Solvable potentials from below for a cosh-type well in four-dimensional hyperbolic space

(a) A particle in four-dimensional hyperbolic space of curvature −1 has H = −∇² + V with V = (1/2) cosh⁴r − 4 sech²r (ħ²/2m = 1), where r is the distance from a fixed point. E₀ < E₁ < … are its levels among radial states. Bound the first levels from below, each by its own solvable potential, and enclose the spacing E₁ − E₀.
(b) As in (a), with V = 2 cosh⁴r − 4 sech²r.

Bounds are rounded outwards (lower ones down, upper ones up). Percentages and bounds on E₁ − E₀ come from the rounded numbers as printed.

(a) Here ∇²ψ = ψ″ + 3ψ′ coth r, with weight sinh³r. Put y = sech²r ∈ (0, 1], so that y′ = −2y tanh r, tanh²r = 1 − y and V = 1/(2y²) − 4y.

By the min–max principle, V ≥ V₀ + C everywhere puts each level at least C above the matching level of V₀. The best V₀ can differ for each n.

Level n = 0. The Pöschl–Teller potential V₀ = −221y/16 has levels eₙ = 9/4 − (7/4 − 2n)² for n < 7/8, and a continuum from 9/4. Since
  y²(V − V₀ − 27/4) = 1/2 − 27y²/4 + 157y³/16 = (y − 1/2)²(439/640 + 157y/16) + (1521/640)(y − 29/78)² ≥ 0
min–max gives E₀ ≥ −13/16 + 27/4 = 95/16.

Level n = 1. The Pöschl–Teller potential V₀ = −30y has levels eₙ = 9/4 − (7/2 − 2n)² for n < 7/4, and a continuum from 9/4. Since
  y²(V − V₀ − 13) = 1/2 − 13y² + 26y³ = (y − 1/3)²(13/3 + 26y) + 1/54 ≥ 0
min–max gives E₁ ≥ 13.

Level n = 2. The Pöschl–Teller potential V₀ = −72y has levels eₙ = 9/4 − (13/2 − 2n)² for n < 13/4, and a continuum from 9/4. Since
  y²(V − V₀ − 199/8) = 1/2 − 199y²/8 + 68y³ = (y − 1/4)²(6 + 68y) + (25/8)(y − 1/5)² ≥ 0
min–max gives E₂ ≥ −4 + 199/8 = 167/8.

Upper bounds. The eigenvalues of H on any two-dimensional subspace, its Ritz values, lie above E₀ and E₁ in turn. Take φ = sech⁵r and the orthogonal χ = (y − 7/11)φ. Matrix elements are taken as (g, Hh) = ∫(g′h′ + Vgh). Averaging over the normalized φ², ⟨yⁿ⁺¹⟩/⟨yⁿ⟩ = (2n + 7)/(2n + 11), so ⟨1/y²⟩ = 21/5, ⟨1/y⟩ = 9/5, ⟨y⟩ = 7/11, ⟨y²⟩ = 63/143 and ⟨y³⟩ = 21/65. Then
  (φ, Hφ) = ⟨1/(2y²) + 25 − 29y⟩ = 21/10 + 25 − 203/11 = 951/110
  (φ, Hχ) = ⟨−7/(22y²) + 1/(2y) − 175/11 + 588y/11 − 39y²⟩ = −147/110 + 9/10 − 175/11 + 4116/121 − 189/11 = 296/605
  (χ, Hχ) = ⟨49/(242y²) − 7/(11y) + 2571/242 − 6811y/121 + 1085y²/11 − 53y³⟩ = 1029/1210 − 63/55 + 2571/242 − 47677/1331 + 68355/1573 − 1113/65 = 72724/86515
  ‖χ‖² = ⟨49/121 − 14y/11 + y²⟩ = 49/121 − 98/121 + 63/143 = 56/1573
The Ritz values solve (E − 951/110)(E − 18181/770) = 142376/21175, so E₀ ≤ 1129/70 − √((2881/385)² + 142376/21175) < 8.3 and E₁ ≤ 1129/70 + √((2881/385)² + 142376/21175) < 24.1.

So 5.9 ≤ E₀ ≤ 8.3 and 13.0 ≤ E₁ ≤ 24.1, which gives 4.7 ≤ E₁ − E₀ ≤ 18.2. Numerically (not certified) the levels are 7.78, 20.33 and 36.63, so the lower bounds 5.9, 13.0 and 20.8 miss by 15%, 58% and 126% of the first spacing.

(b) Put y = sech²r ∈ (0, 1], so that y′ = −2y tanh r, tanh²r = 1 − y and V = 2/y² − 4y.

Level n = 0. The Pöschl–Teller potential V₀ = −20y has levels eₙ = 9/4 − (5/2 − 2n)² for n < 5/4, and a continuum from 9/4. Since
  y²(V − V₀ − 15) = 2 − 15y² + 16y³ = (y − 5/8)²(5 + 16y) + 3/64 ≥ 0
min–max gives E₀ ≥ −4 + 15 = 11.

Level n = 1. The Pöschl–Teller potential V₀ = −56y has levels eₙ = 9/4 − (11/2 − 2n)² for n < 11/4, and a continuum from 9/4. Since
  y²(V − V₀ − 65/2) = 2 − 65y²/2 + 52y³ = (y − 5/12)²(65/6 + 52y) + 103/864 ≥ 0
min–max gives E₁ ≥ −10 + 65/2 = 45/2.

Level n = 2. The Pöschl–Teller potential V₀ = −90y has levels eₙ = 9/4 − (15/2 − 2n)² for n < 15/4, and a continuum from 9/4. Since
  y²(V − V₀ − 903/20) = 2 − 903y²/20 + 86y³ = (y − 7/20)²(301/20 + 86y) + 1251/8000 ≥ 0
min–max gives E₂ ≥ −10 + 903/20 = 703/20.

Upper bounds. Take φ = sech⁶r and the orthogonal χ = (y − 9/13)φ. Averaging over the normalized φ², ⟨yⁿ⁺¹⟩/⟨yⁿ⟩ = (2n + 9)/(2n + 13), so ⟨1/y²⟩ = 99/35, ⟨1/y⟩ = 11/7, ⟨y⟩ = 9/13, ⟨y²⟩ = 33/65 and ⟨y³⟩ = 33/85. Then
  (φ, Hφ) = ⟨2/y² + 36 − 40y⟩ = 198/35 + 36 − 360/13 = 6354/455
  (φ, Hχ) = ⟨−18/(13y²) + 2/y − 324/13 + 984y/13 − 52y²⟩ = −1782/455 + 22/7 − 324/13 + 8856/169 − 132/5 = 1808/5915
  (χ, Hχ) = ⟨162/(169y²) − 36/(13y) + 3254/169 − 14472y/169 + 136y² − 68y³⟩ = 16038/5915 − 396/91 + 3254/169 − 130248/2197 + 4488/65 − 132/5 = 2144/2197
  ‖χ‖² = ⟨81/169 − 18y/13 + y²⟩ = 81/169 − 162/169 + 33/65 = 24/845
The Ritz values solve (E − 6354/455)(E − 1340/39) = 408608/124215, so E₀ ≤ 2537/105 − √((13919/1365)² + 408608/124215) < 13.9 and E₁ ≤ 2537/105 + √((13919/1365)² + 408608/124215) < 34.6.

So 11.0 ≤ E₀ ≤ 13.9 and 22.5 ≤ E₁ ≤ 34.6, which gives 8.6 ≤ E₁ − E₀ ≤ 23.6. Numerically (not certified) the levels are 13.32, 31.46 and 54.20, so the lower bounds 11.0, 22.5 and 35.1 miss by 13%, 49% and 105% of the first spacing.